17 strictly correlated electrons in a Gaussian cloud

In continuous three-dimensional space, 17 electrons have a density ρ ∝ exp(−r²). Pairs at distance d repel with w = 1/d. V is the least mean repulsion of any plan, a joint distribution of the 17 positions with density ρ.

Bounds on V are rounded outwards (lower ones down, upper ones up), and percentages come from the printed numbers unless stated otherwise.

A first bound uses only ∫r²ρ = 17·1.5 = 25.5. As Σ_{i<j} d² = 17Σ|r_i|² − |Σr_i|², the mean d² of the 136 pairs is at most (1/8)·25.5 = 3.1875, and since w is falling and convex in d², V is at least 136 times w at that d²: V ≥ 76.1.

Upper bounds. The mean number N(r) within r is 1, 2, … at r = 0.445, 0.575, 0.674, 0.759, 0.836, 0.910, 0.981, 1.05, 1.12, 1.20, 1.28, 1.36, 1.46, 1.57, 1.71, 1.93. Cut ρ into 1700 thin shells of equal weight, deal them into 100 equally likely configurations, optimize each one's angles and rotate it at random. Placing electrons at N(r) = t, 1 + t, 2 + t, … for 0 < t < 1 gives V ≤ 93.096, the zigzag t, 2 − t, 2 + t, 4 − t, 4 + t, … gives 93.010, and annealing the deal gives 92.986 (9 s).

Lower bounds. Suppose w ≥ g = u(r) + u(r′) + Σ_{l≤L} K_l(r, r′) P_l(cos θ) at all radii and mutual angles θ, where each kernel K_l is positive semidefinite. Summed over all pairs and self-pairs, its term is a sum of squared multipole moments, which average at least those of ρ (zero for l > 0). So V ≥ 16∫ρu + ½∬ρρK₀ − ½Σ∫ρK_l(r, r). A semidefinite program finds g in 20 radial splines, and interval arithmetic checks it everywhere, lowering it slightly where needed. Gaps to the best plan are relative to its repulsion:
L | unknowns | V ≥ | gap | time | g at r = r′ = 1.1
0 | 210 | 66.137 | 29% | 5 s | 0.455
1 | 420 | 86.594 | 6.9% | 8 s | 0.641 + 0.281 cos θ
2 | 630 | 90.827 | 2.3% | 9 s | 0.701 + 0.376 cos θ + 0.130 P₂
3 | 840 | 92.580 | 0.44% | 10 s | 0.742 + 0.452 cos θ + 0.219 P₂ + 0.081 P₃
4 | 1050 | 92.889 | 0.10% | 12 s | 0.759 + 0.486 cos θ + 0.266 P₂ + 0.117 P₃ + 0.033 P₄
6 | 1470 | 92.901 | 0.091% | 17 s | 0.765 + 0.498 cos θ + 0.282 P₂ + 0.132 P₃ + 0.045 P₄ + 0.007 P₅
Terms of g under 0.0005 in size are left out.

So 92.901 ≤ V ≤ 92.986. What follows is uncertified. In the best plan, multipole fluctuations account for 7% of the unrounded gap (l = 1), 9% (l = 2), 9% (l = 3), 2% (l = 4) and 4% (l = 5). The rest is any other l, w − g on the plan's pairs, and discretization.

The bound's derivative approximates the Kantorovich potential v = δV/δρ; a trap −v would balance the repulsion. The last three columns are averages over the best plan, for an electron at r and for the count within r:
r | N(r) | ρ | v − v(2.3) | r² × outward force | distance to nearest neighbour | count's variance
0.25 | 0.19 | 2.9 | 9.26 | 0.17 | 0.78 | 0.2
0.37 | 0.60 | 2.7 | 8.88 | 0.51 | 0.78 | 0.2
0.61 | 2.33 | 2.1 | 7.79 | 1.95 | 0.81 | 0.5
0.77 | 4.14 | 1.7 | 6.90 | 3.46 | 0.83 | 0.1
0.9 | 5.87 | 1.4 | 6.13 | 4.82 | 0.88 | 0.7
1 | 7.27 | 1.1 | 5.54 | 5.92 | 0.90 | 0.4
1.2 | 10.02 | 0.72 | 4.39 | 8.00 | 0.97 | 0.6
1.3 | 11.28 | 0.56 | 3.84 | 8.94 | 1.0 | 0.8
1.4 | 12.41 | 0.43 | 3.33 | 9.77 | 1.0 | 1.1
1.7 | 14.91 | 0.17 | 1.97 | 11.71 | 1.2 | 0.9
2.1 | 16.46 | 0.037 | 0.564 | 13.42 | 1.4 | 0.2
2.3 | 16.76 | 0.015 | 0 | 13.90 | 1.6 | 0.2

How closely the rounded series for g follow w at r = r′ = 1.1:
θ | w | L = 1 | L = 2 | L = 4 | L = 6
15° | 3.482 | 0.912 | 1.181 | 1.584 | 1.640
30° | 1.756 | 0.884 | 1.108 | 1.385 | 1.415
45° | 1.188 | 0.840 | 0.999 | 1.135 | 1.143
60° | 0.909 | 0.782 | 0.873 | 0.908 | 0.909
75° | 0.747 | 0.714 | 0.746 | 0.743 | 0.745
90° | 0.643 | 0.641 | 0.636 | 0.638 | 0.641
105° | 0.573 | 0.568 | 0.552 | 0.572 | 0.573
120° | 0.525 | 0.501 | 0.497 | 0.524 | 0.525
150° | 0.471 | 0.398 | 0.457 | 0.467 | 0.470
180° | 0.455 | 0.360 | 0.455 | 0.455 | 0.455

Each program's dual is a relaxed pair distribution. In any plan 17 + 2⟨Σ_{i<j} P_l(cos θ)⟩ is a mean square, but these distributions need to keep it nonnegative only for l ≤ L:
l | L = 1 | L = 2 | L = 4 | L = 6 | plan
1 | 0.2 | 0.04 | 0.1 | 0.1 | 0.1
2 | −114 | 1.6 | 0.2 | 0.3 | 0.3
3 | 40 | −110 | 4 | 4 | 5
4 | 110 | 113 | 4 | 5 | 4
5 | −11 | 7 | −11 | 1.3 | 2.0
6 | −53 | 84 | 85 | 67 | 63